A local energy with a node for a sextic potential in four dimensions

(a) A particle in four dimensions has H = −∇² + V with V = 9r⁶ + 4r⁴ + r²/4 (ħ²/2m = 1). E₀ < E₁ < … are its levels with angular momentum ℓ = 2. Bound the excited level E₁.
(b) As in (a), with V = 9r⁶ + 9r⁴ + r²/4.

Bounds are rounded outwards (lower ones down, upper ones up). Gaps and percentages come from the rounded numbers as printed.

(a) Writing ψ = r²Yf(r), with Y a spherical harmonic, makes f a radial function in 8 dimensions, with ∇²f = f″ + 7f′/r and weight r⁷.

Let ξ = P exp(−∫W dr) have one node. States that vanish at ξ's node form a subspace of codimension one, on which Barta's argument works on each side, so E₁ ≥ inf U with U = Hξ/ξ = V + div W − W² + (2WP′ − ∇²P)/P and div W = W′ + 7W/r. W is chosen to cancel the pole, and primes mean d/dr.

Take P = r² − 2/3 and W = 6r. Then
  2WP′ − ∇²P = 24r² − 16 = 24(r² − 2/3)
  V + div W − W² = 9r⁶ + 4r⁴ − 143r²/4 + 48
  U = 9r⁶ + 4r⁴ − 143r²/4 + 72
  U − 393/8 = 9r⁶ + 4r⁴ − 143r²/4 + 183/8 = (r² − 1)²(9r² + 167/8) + (9/8)(r² − 4/3)² ≥ 0
so E₁ ≥ 393/8 > 49.12.

Take P = r² − 7/10 and W = 15r³/8 + 493r/112. Then
  2WP′ − ∇²P = 15r⁴/2 + 493r²/28 − 16 = (15r²/2 + 160/7)(r² − 7/10)
  V + div W − W² = 351r⁶/64 − 5603r⁴/448 − 4713r²/12544 + 493/14
  U = 351r⁶/64 − 5603r⁴/448 + 89367r²/12544 + 813/14
  U − 25927/448 = (r² − 7/6)²(351r²/64 + 801/5488) + 1583r⁴/10976 ≥ 0
so E₁ ≥ 25927/448 > 57.87.

Upper bound. The eigenvalues of H on any two-dimensional subspace, its Ritz values, lie above E₀ and E₁ in turn. Take φ = r e^(−4r²) and the orthogonal χ = (r² − 5/8)φ. Matrix elements are taken as (g, Hh) = ∫(g′h′ + Vgh). Averaging over the normalized φ², ⟨rⁿ⁺²⟩/⟨rⁿ⟩ = (n + 10)/16, so ⟨1/r²⟩ = 2, ⟨r²⟩ = 5/8, ⟨r⁴⟩ = 15/32, ⟨r⁶⟩ = 105/256, ⟨r⁸⟩ = 105/256 and ⟨r¹⁰⟩ = 945/2048. Then
  (φ, Hφ) = ⟨9r⁶ + 4r⁴ + 257r²/4 − 16 + 1/r²⟩ = 945/256 + 15/8 + 1285/32 − 16 + 2 = 8121/256
  (φ, Hχ) = ⟨9r⁸ − 13r⁶/8 + 247r⁴/4 − 2309r²/32 + 13 − 5/(8r²)⟩ = 945/256 − 1365/2048 + 3705/128 − 11545/256 + 13 − 5/4 = −2821/2048
  (χ, Hχ) = ⟨9r¹⁰ − 29r⁸/4 + 4017r⁶/64 − 507r⁴/4 + 18969r²/256 − 10 + 25/(64r²)⟩ = 8505/2048 − 3045/1024 + 421785/16384 − 7605/128 + 94845/2048 − 10 + 25/32 = 75385/16384
  ‖χ‖² = ⟨r⁴ − 5r²/4 + 25/64⟩ = 15/32 − 25/32 + 25/64 = 5/64
The Ritz values solve (E − 8121/256)(E − 15077/256) = 7958041/327680, so E₀ ≤ 11599/256 − √((1739/128)² + 7958041/327680) < 30.86 and E₁ ≤ 11599/256 + √((1739/128)² + 7958041/327680) < 59.77.

So 57.87 ≤ E₁ ≤ 59.77, a gap of 6.7% of the spacing E₁ − E₀ (28.4). Numerically (uncertified) E₁ ≈ 59.098. On the same scale the lower bounds 49.12 and 57.87 miss it by 35% and 4.3%, and the upper by 2.4%.

(b) Take P = r² − 2/3 and W = 6r. Then
  2WP′ − ∇²P = 24r² − 16 = 24(r² − 2/3)
  V + div W − W² = 9r⁶ + 9r⁴ − 143r²/4 + 48
  U = 9r⁶ + 9r⁴ − 143r²/4 + 72
  U − 429/8 = 9r⁶ + 9r⁴ − 143r²/4 + 147/8 = 9r²(r² − 5/6)² + 24(r² − 7/8)² ≥ 0
so E₁ ≥ 429/8 > 53.62.

Upper bound. Take φ = r e^(−4r²) and the orthogonal χ = (r² − 5/8)φ. Averaging over the normalized φ², ⟨rⁿ⁺²⟩/⟨rⁿ⟩ = (n + 10)/16, so ⟨1/r²⟩ = 2, ⟨r²⟩ = 5/8, ⟨r⁴⟩ = 15/32, ⟨r⁶⟩ = 105/256, ⟨r⁸⟩ = 105/256 and ⟨r¹⁰⟩ = 945/2048. Then
  (φ, Hφ) = ⟨9r⁶ + 9r⁴ + 257r²/4 − 16 + 1/r²⟩ = 945/256 + 135/32 + 1285/32 − 16 + 2 = 8721/256
  (φ, Hχ) = ⟨9r⁸ + 27r⁶/8 + 469r⁴/8 − 2309r²/32 + 13 − 5/(8r²)⟩ = 945/256 + 2835/2048 + 7035/256 − 11545/256 + 13 − 5/4 = −1621/2048
  (χ, Hχ) = ⟨9r¹⁰ − 9r⁸/4 + 3617r⁶/64 − 7987r⁴/64 + 18969r²/256 − 10 + 25/(64r²)⟩ = 8505/2048 − 945/1024 + 379785/16384 − 119805/2048 + 94845/2048 − 10 + 25/32 = 81985/16384
  ‖χ‖² = ⟨r⁴ − 5r²/4 + 25/64⟩ = 15/32 − 25/32 + 25/64 = 5/64
The Ritz values solve (E − 8721/256)(E − 16397/256) = 2627641/327680, so E₀ ≤ 12559/256 − √((1919/128)² + 2627641/327680) < 33.81 and E₁ ≤ 12559/256 + √((1919/128)² + 2627641/327680) < 64.32.

So 53.62 ≤ E₁ ≤ 64.32, a gap of 36% of the spacing E₁ − E₀ (30.0). Numerically (uncertified) E₁ ≈ 63.664. On the same scale the lower bound misses it by 33%, and the upper by 2.2%.